Stark shift of 1,1,2-trichlorodisilane at 8 kV/cm

Treat 1,1,2-trichlorodisilane (SMILES Cl[SiH2][SiH](Cl)Cl), with the dihedral H–Si–Si–Cl near 55°, as a rigid rotor with principal axes a, b and c, ignoring nuclear spin and any torsion or inversion (whose tunnelling can average away a component of a real dipole). Its calculated dipole (B3LYP/def2-SVPD) is 0.19 D along the a axis, 1.12 D along the b axis and 0.27 D along the c axis. With no angular momentum about the field, a state is a function of the field's direction n = (x, y, z) in the frame (a, b, c). In GHz, with its rounded rotational constants, a coupling of 0.5034 per D·kV/cm and L = −i n×∇ on the unit sphere,

H = 2.15 L_x² + 0.852 L_y² + 0.647 L_z² − 0.77x − 4.51y − 1.09z.

Bound its lowest eigenvalue E, and how well 8 kV/cm orients the dipole. All claims are about this model, not about experiment.

Bounds, including derived ones and any figure marked "at least", are rounded outwards (lower ones down, upper ones up), and the field term's minimum is rounded down. Gaps and percentages come from the printed bounds.

The field term alone gives E ≥ −4.70331. To use the kinetic energy, take Barta's bound E ≥ min Hψ/ψ with ψ = exp(k·n). The linear part of this local energy is (1.499k_x − 0.77)x + (2.797k_y − 4.51)y + (3.002k_z − 1.09)z, and the rest is −2.15(n×k)_x² − 0.852(n×k)_y² − 0.647(n×k)_z². Cancelling the linear part, with k ≈ (0.514, 1.61, 0.363), proves E ≥ −6.10, worse than before. The better choice k = (0.2, 0.84, 0.196) has

Hψ/ψ ≈ −0.4702x − 2.1605y − 0.5016z − 0.4893x² + 0.2174xy + 0.0668xz − 0.1085y² + 0.708yz − 1.5511z².

Add 1.635(x² + y² + z² − 1), which is zero, and complete the squares:

1.146(x + 0.09487y + 0.02915z − 0.2052)² + 1.516(y + 0.2314z − 0.6978)² + 0.00174(z + 0.4766)² − 2.4218.

Done in exact fractions, this gives E ≥ −2.422.

From above, k = (0.3, 1.16, 0.27) has |⟨n⟩| = coth 2|k| − 1/(2|k|) = 0.607716, with |k| = 1.22821, and energy (0.607716/1.22821)(0.7495·0.3² + 1.3985·1.16² + 1.501·0.27² − 0.77·0.3 − 4.51·1.16 − 1.09·0.27). Hence E ≤ −1.829.

For a convergent ladder, keep the spherical harmonics up to J, and within the rest replace the field term by its minimum, about −4.70331. That lowers H and leaves only shell J + 1 coupled; higher shells lie above 0.647(J + 2)(J + 3) − 4.70331. At J = 0 the coupled levels solve E = −0.77²/[3(−3.204 − E)] − 4.51²/[3(−1.906 − E)] − 1.09²/[3(−1.701 − E)], and the bound is the least of all these.

J | lower | Ritz (upper) | gap/|E| | time
0 | −3.9 | 0 | 209% | 6 ms
1 | −2.15 | −1.66 | 26% | 5 ms
2 | −1.869 | −1.853 | 0.86% | 6 ms
3 | −1.86264 | −1.86236 | 0.015% | 6 ms
4 | −1.8625701 | −1.8625673 | 0.00015% | 7 ms
5 | −1.8625696 | −1.8625695 | 5.4×10⁻⁶% | 9 ms

So the exponentials miss E by 30% from below and 1.8% from above, and the ladder passes them at J = 1 and J = 2. Second-order perturbation theory, −(0.77²/1.499 + 4.51²/2.797 + 1.09²/3.002)/3 = −2.688, is too low by at least 0.82. Harmonic libration about the field, with quanta 2.488 and 4.460, gives half their sum less 4.70331, or −1.229, too high by at least 0.63. Taken alone, the dipole along a gives [−0.12438, −0.12437], the dipole along b gives [−1.7313, −1.7312] and the dipole along c gives [−0.12811, −0.12810]; their sum is too low by at least 0.12.

E is concave in the field, and its slope against the relative field is −√(0.77² + 4.51² + 1.09²)⟨cos⟩, for the angle between dipole and field. At 7.92 and 8.08 kV/cm it is at least −1.833672 and −1.891568, against at most −1.862569 midway. So (−1.833672 + 1.862569)/0.01 ≤ √(0.77² + 4.51² + 1.09²)⟨cos⟩ ≤ (−1.862569 + 1.891568)/0.01, and for 1,1,2-trichlorodisilane ⟨cos⟩ lies in [0.6143, 0.6166]. The last Ritz state has ⟨n⟩ = (0.146, 0.585, 0.134), uncertified, for a dipole along (0.164, 0.959, 0.232). The next eigenvalue of this H, 1.499 above E without a field, lies in [0.5467353, 0.5467357] by the last row's matrices, which is 2.40930 to 2.40931 above it.

Gaps and ratios use the printed bounds unless stated. Intermediate decimals and uncertified values are each rounded from full precision. The comparisons with E use the table's best bounds, which are tighter than the worked exponentials'.